Rydberg blockade on a 17-site patch of the kagome lattice, at detuning Δ = 6

17 atoms sit on a triangular grid of spacing 1 (dots are empty):
   .   1   .   .   .   .   2   .
 .   3   .   4   .   5   .   6   .
   7   8   9  10  11  12  13  14
15   .   .   .  16   .   .   .  17
A radius of 2.3 blockades 52 pairs. No such pair may be doubly excited. In units of half the Rabi frequency, H = −Σ σˣᵢ − Δk on the allowed configurations, where k counts excited atoms and Δ = 6. Bound the lowest energy E₀.

Bounds, including those on Hψ/ψ, ⟨k⟩ and the cliques' levels, are rounded outwards (lower ones down, upper ones up) unless marked ≈. Widths come from the printed bounds.

Keeping the blockade only inside the cliques {1,3,7,8,9}, {2,6,12,13,14}, {4,5,10,11,16}, {15}, {17} enlarges the space, which can only lower the energy. Each clique is then a superatom whose drive grows as √size, with lowest level −(6 + √(36 + 4×5))/2 > −6.742 and −(6 + √(36 + 4×1))/2 > −6.163, so E₀ ≥ −3×6.742 − 2×6.163 = −32.552.

Off-diagonal elements are ≤ 0, so E₀ ≥ min Hψ/ψ for any ψ > 0 (Barta). The N(k) configurations with k excitations leave at most F(k) atoms free to be excited. Take ψ = 1.9ᵏ. Then Hψ/ψ (last column) is lowest for an excited set that leaves the most free:
k | N | such a set | its free atoms | F | −k/1.9 − 6k − 1.9F ≥
0 | 1 | {} | {1…17} | 17 | −32.3
1 | 17 | {15} | {1,2,4,5,6,9…14,16,17} | 13 | −31.23
2 | 84 | {1,15} | {2,5,6,10…14,16,17} | 10 | −32.06
3 | 123 | {1,15,17} | {2,5,10,11,12,16} | 6 | −30.98
4 | 40 | {1,2,15,17} | {10,11,16} | 3 | −31.81
5 | 3 | {1,2,10,15,17} | {} | 0 | −32.64
So this ψ gives E₀ ≥ −32.64. From above, ψ = 16ᵏ weights the rows by N×256ᵏ, mostly k = 4 (4.9%) and k = 5 (95.0%). The unrounded weights give ⟨k⟩ ≥ 4.949, so E₀ ≤ −(6 + 2/16)⟨k⟩ ≤ −30.31.

Now let ψ be any function of k. Barta gives E₀ ≥ −32.33 if every ratio r(k) = ψ(k+1)/ψ(k) has F(k)r(k) ≤ 32.33 − 6k − k/r(k−1). Rounding each down:
  r(0) = 32.33/17 → 1.901
  r(1) = (32.33 − 6 − 1/1.901)/13 → 1.984
  r(2) = (32.33 − 12 − 2/1.984)/10 → 1.932
  r(3) = (32.33 − 18 − 3/1.932)/6 → 2.129
  r(4) = (32.33 − 24 − 4/2.129)/3 → 2.15
and finally 32.33 − 30 − 5/2.15 ≈ 0.0044 ≥ 0. This is a tridiagonal eigenproblem with squared off-diagonals (k+1)F(k) = 17, 26, 30, 24, 15. Rayleigh's upper bound replaces F(k) by its mean (k+1)N(k+1)/N(k), giving 17, 2²×84/17 ≈ 19.8, 3²×123/84 ≈ 13.2, 4²×40/123 ≈ 5.20, 5²×3/40 ≈ 1.88.

Or each excited atom brings its own factor:
atoms | neighbours | factor | true occupation ≈
15, 17 | 15: {3,7,8} | 5.44 | 0.97
1, 2 | 1: {3,4,7,8,9} | 5.34 | 0.97
7, 14 | 7: {1,3,8,9,15} | 0.43 | <0.0001
3, 6 | 3: {1,4,7,8,9,15} | 0.16 | <0.0001
16 | 16: {4,5,9,10,11,12} | 2.15 | 0.31
8, 13 | 8: {1,3,4,7,9,10,15} | 0.16 | <0.0001
10, 11 | 10: {4,5,8,9,11,12,16} | 2.15 | 0.31
4, 5 | 4: {1,3,5,8,9,10,11,16} | 0.43 | <0.0001
9, 12 | 9: {1,3,4,7,8,10,11,16} | 0.43 | <0.0001
Of the 268 configurations, none is worse than the first of these three:
  none excited, all free: −2×5.34 − 4×0.16 − 6×0.43 − 3×2.15 − 2×5.44 ≥ −31.230
  {15} excited, {1,2,4,5,6,9…14,16,17} free: −6 − 1/5.44 − 2×5.34 − 5×0.43 − 2×0.16 − 3×2.15 − 5.44 ≥ −31.224
  {15,17} excited, {1,2,4,5,9,10,11,12,16} free: −12 − 2/5.44 − 2×5.34 − 4×0.43 − 3×2.15 ≥ −31.218
So E₀ ≥ −31.230, against −32.64 with one factor.

Barta's and Rayleigh's bounds, each optimized separately, with parameters counted after symmetry and widths relative to the 1.114861 that driving provably gains below −30:
  ψ(k), from the two tridiagonal eigenvalues (5 parameters): [−32.3265, −30.3194], 180%
  a factor per excited atom (9 parameters): [−31.2066, −31.1148], 8.2%
  × a function of k (13 parameters): [−31.1226, −31.1148], 0.70%
  × a factor per free atom (21 parameters, 0.1 s): [−31.11504, −31.11486], 0.016%
  × pair factors at distance 2 in the blockade graph (36 parameters, 0.1 s): [−31.114913, −31.114860], 0.0048%
  eigenvector (all 268 configurations): [−31.114862, −31.114861]

With 36 parameters, the ψ found by minimizing ⟨H⟩ has min Hψ/ψ ≈ −32.29, while Barta's best ψ has ⟨H⟩ ≈ −31.114858.

Eigenvectors also give E₀ ≥ −29.9093 at Δ = 5.75 and −32.3237 at 6.25. By concavity in Δ, the ground state's ⟨k⟩ lies between 4(31.114861 − 29.9093) = 4.822244 and 4(32.3237 − 31.114861) = 4.835356. So a measurement finds one of the 3 maximum independent sets with probability ≥ ⟨k⟩ − 4 ≥ 0.822244 (numerically 0.84).